Order of two Bloch levels at Γ in a tetragonal lattice with space group P4/mcc

A particle in the infinite continuum has H = −∇² + V, with

V = −2 C₁ + 1.5 C₂
C₁ = cos x cos 2z + cos y cos 2z
C₂ = sin 2x sin y cos z − sin x sin 2y cos z

The coordinates are the phases bᵢ·r of the cell's reciprocal basis, so ∇² = ∂x² + ∂y² + 0.75∂z², with energies in units of ħ²b₁²/2m. Reciprocal vectors G = (h, j, l) have integer entries, and |G|² = h² + j² + 0.75l².

At Bloch vector k = (0, 0, 0), sector A is even under (x, y, z) → (−y, −x, −z + π), and odd under (−x, y, z + π) and (−y, −x, z + π). Sector B is even under (x, y, −z), and odd under (−x, y, z + π) and (y, x, z + π). Bound their lowest levels, E_A and E_B, and Δ = E_B − E_A.

Bounds are rounded outwards (lower ones down, upper ones up). Percentages, and bounds on Δ for this V, come from the printed numbers.

Term by term V ≥ −(2×2 + 1.5×2) = −7, and subdividing the cell proves V ≥ v = −4.01.

Sector A has symmetrized waves of kinetic energy 0.75, 1.75, 2.75, …, of which ten are needed.

function | kinetic energy t | mean square
f₁ = sin z | 0.75 | 1/2
f₂ = cos x sin z + cos y sin z | 1.75 | 1/2
f₃ = cos x cos y sin z | 2.75 | 1/8
f₄ = cos 2x sin z + cos 2y sin z | 4.75 | 1/2
f₅ = sin 3z | 6.75 | 1/2
f₆ = cos x sin 3z + cos y sin 3z | 7.75 | 1/2
f₇ = sin 2x sin y sin 2z − sin x sin 2y sin 2z | 8 | 1/4
f₈ = cos x cos y sin 3z | 8.75 | 1/8
f₉ = cos 2x sin 3z + cos 2y sin 3z | 10.75 | 1/2
f₁₀ = sin 3x sin y sin 2z − sin x sin 3y sin 2z | 13 | 1/4

C₁f₁ = −(1/2) f₂ + (1/2) f₆
C₂f₁ = (1/2) f₇
Vf₁ = f₂ − f₆ + 0.75 f₇
C₁f₂ = −(1/2) f₁ − f₃ − (1/4) f₄ + (1/2) f₅ + f₈ + (1/4) f₉
C₂f₂ = (1/4) f₁₀
Vf₂ = f₁ + 2 f₃ + 0.5 f₄ − f₅ − 2 f₈ − 0.5 f₉ + 0.375 f₁₀

So f₁ has energy θ = 0.75, and squared couplings (after normalization) w₂ = 1² = 1, w₆ = 1² = 1 and w₇ = 0.75²/2 = 0.28125. Orthogonal to f₁ and f₂, H ≥ t + v ≥ 2.75 − 4.01 = −1.26. So E = −1.67 is a lower bound if the Schur complement of H − E on f₁ and f₂ is nonnegative. Each other function lowers that by at most the product of its couplings over t + v − E, which leaves 1/2 × [[a, b], [b, c]], with
a = 2.42 − 1/5.41 − 0.28125/5.66 ≥ 2.185
c = 3.42 − 1/0.41 − 0.25/2.41 − 1/4.41 − 1/6.41 − 0.25/8.41 − 0.0703125/10.66 ≥ 0.458
b = 1
As a > 0 and ac ≥ b², E_A ≥ −1.67. From above, f₁ + u f₂ has energy (0.75 + 2 u + 1.75 u²)/(1 + u²), and u = −0.62 gives E_A ≤ 0.14.

Sector B starts at t = 0.75, 1.75, 2.75, …, of which twelve are needed.

function | t | mean square
g₁ = cos z | 0.75 | 1/2
g₂ = cos x cos z + cos y cos z | 1.75 | 1/2
g₃ = cos x cos y cos z | 2.75 | 1/8
g₄ = cos 2x cos z + cos 2y cos z | 4.75 | 1/2
g₅ = sin 2x sin y − sin x sin 2y | 5 | 1/2
g₆ = cos 3z | 6.75 | 1/2
g₇ = cos x cos 3z + cos y cos 3z | 7.75 | 1/2
g₈ = sin 2x sin y cos 2z − sin x sin 2y cos 2z | 8 | 1/4
g₉ = cos x cos y cos 3z | 8.75 | 1/8
g₁₀ = sin 3x sin y − sin x sin 3y | 10 | 1/2
g₁₁ = cos 2x cos 3z + cos 2y cos 3z | 10.75 | 1/2
g₁₂ = sin 3x sin y cos 2z − sin x sin 3y cos 2z | 13 | 1/4

C₁g₁ = (1/2) g₂ + (1/2) g₇
C₂g₁ = (1/2) g₅ + (1/2) g₈
Vg₁ = −g₂ + 0.75 g₅ − g₇ + 0.75 g₈
C₁g₂ = (1/2) g₁ + g₃ + (1/4) g₄ + (1/2) g₆ + g₉ + (1/4) g₁₁
C₂g₂ = (1/4) g₁₀ + (1/4) g₁₂
Vg₂ = −g₁ − 2 g₃ − 0.5 g₄ − g₆ − 2 g₉ + 0.375 g₁₀ − 0.5 g₁₁ + 0.375 g₁₂

Here θ = 0.75, and w₂ = 1² = 1, w₅ = 0.75² = 0.5625, w₇ = 1² = 1 and w₈ = 0.75²/2 = 0.28125. Keeping g₁ and g₂, with E = −1.68 below 2.75 − 4.01:
a = 2.43 − 0.5625/2.67 − 1/5.42 − 0.28125/5.67 ≥ 1.985
c = 3.43 − 1/0.42 − 0.25/2.42 − 1/4.42 − 1/6.42 − 0.140625/7.67 − 0.25/8.42 − 0.0703125/10.67 ≥ 0.509
b = −1
As a > 0 and ac ≥ b², E_B ≥ −1.68. From above, g₁ + u g₂ has energy (0.75 − 2 u + 1.75 u²)/(1 + u²), and u = 0.62 gives E_B ≤ 0.14.

So far −1.82 ≤ Δ ≤ 1.81, which leaves the order open. Now let P project on a sector's n functions of least kinetic energy, listed above or not. Ritz's upper bound ignores the rest. Schur's lower bound keeps the couplings to them, but lowers V to −4.01 among them. Aronszajn's lowers W = V + 4.01 ≥ 0 to WP(PWP)⁻¹PW, and also bounds the second level, which Temple's inequality needs.

sector | n | Ritz (upper) | Schur | Aronszajn | Temple | (upper − best lower)/splitting | time
A | 1 | 0.75 | −2.58 | −2.34 | no bound | 6412% | 5 ms
A | 3 | 0.02 | −0.54 | −0.44 | −2.84 | 955% | 5 ms
A | 7 | −0.19 | −0.32 | −0.31 | −0.63 | 249% | 6 ms
A | 16 | −0.2626 | −0.2682 | −0.2678 | −0.3123 | 11% | 9 ms
A | 36 | −0.266988 | −0.267055 | −0.267053 | −0.267978 | 0.13% | 11 ms
A | 81 | −0.26704557 | −0.26704608 | −0.26704607 | −0.26705775 | 0.0010% | 22 ms
B | 1 | 0.75 | −2.60 | −2.34 | no bound | 6412% | 6 ms
B | 3 | 0.02 | −0.66 | −0.54 | −4.65 | 1162% | 6 ms
B | 7 | −0.10 | −0.49 | −0.43 | −1.42 | 685% | 6 ms
B | 16 | −0.306 | −0.318 | −0.318 | −0.396 | 25% | 7 ms
B | 36 | −0.31466 | −0.31535 | −0.31533 | −0.32295 | 1.4% | 10 ms
B | 80 | −0.3152287 | −0.3152356 | −0.3152354 | −0.3153800 | 0.014% | 21 ms
B | 178 | −0.31523488 | −0.31523489 | −0.31523489 | −0.31523493 | 2.1×10⁻⁵% | 75 ms

Hence −0.04818932 ≤ Δ ≤ −0.04818881, and B is lower. Among all the levels at this k (uncertified), E_A is band 3 and E_B is band 2.

First-order perturbation theory gives Δ = 0, missing the splitting. Second order gives 0.75 − 1/1 − 1/7 − 0.28125/7.25 ≈ −0.432 for A, which is provably too low, by about 342% of |Δ|. For B it gives 0.75 − 1/1 − 0.5625/4.25 − 1/7 − 0.28125/7.25 ≈ −0.564, which is provably too low, by about 516% of |Δ|.

With λV in place of V, the two unrounded second-order sums predict Δ ≈ −0.13235 λ².

λ | predicted | certified Δ
−1 | −0.132 | [−0.0482, −0.0481]
0.25 | −0.00827 | [−0.00749, −0.00748]
0.5 | −0.0331 | [−0.0232, −0.0231]
1 | −0.132 | [−0.0482, −0.0481]
2 | −0.529 | [−0.0652, −0.0651]
4 | −2.12 | [−0.0663, −0.0662]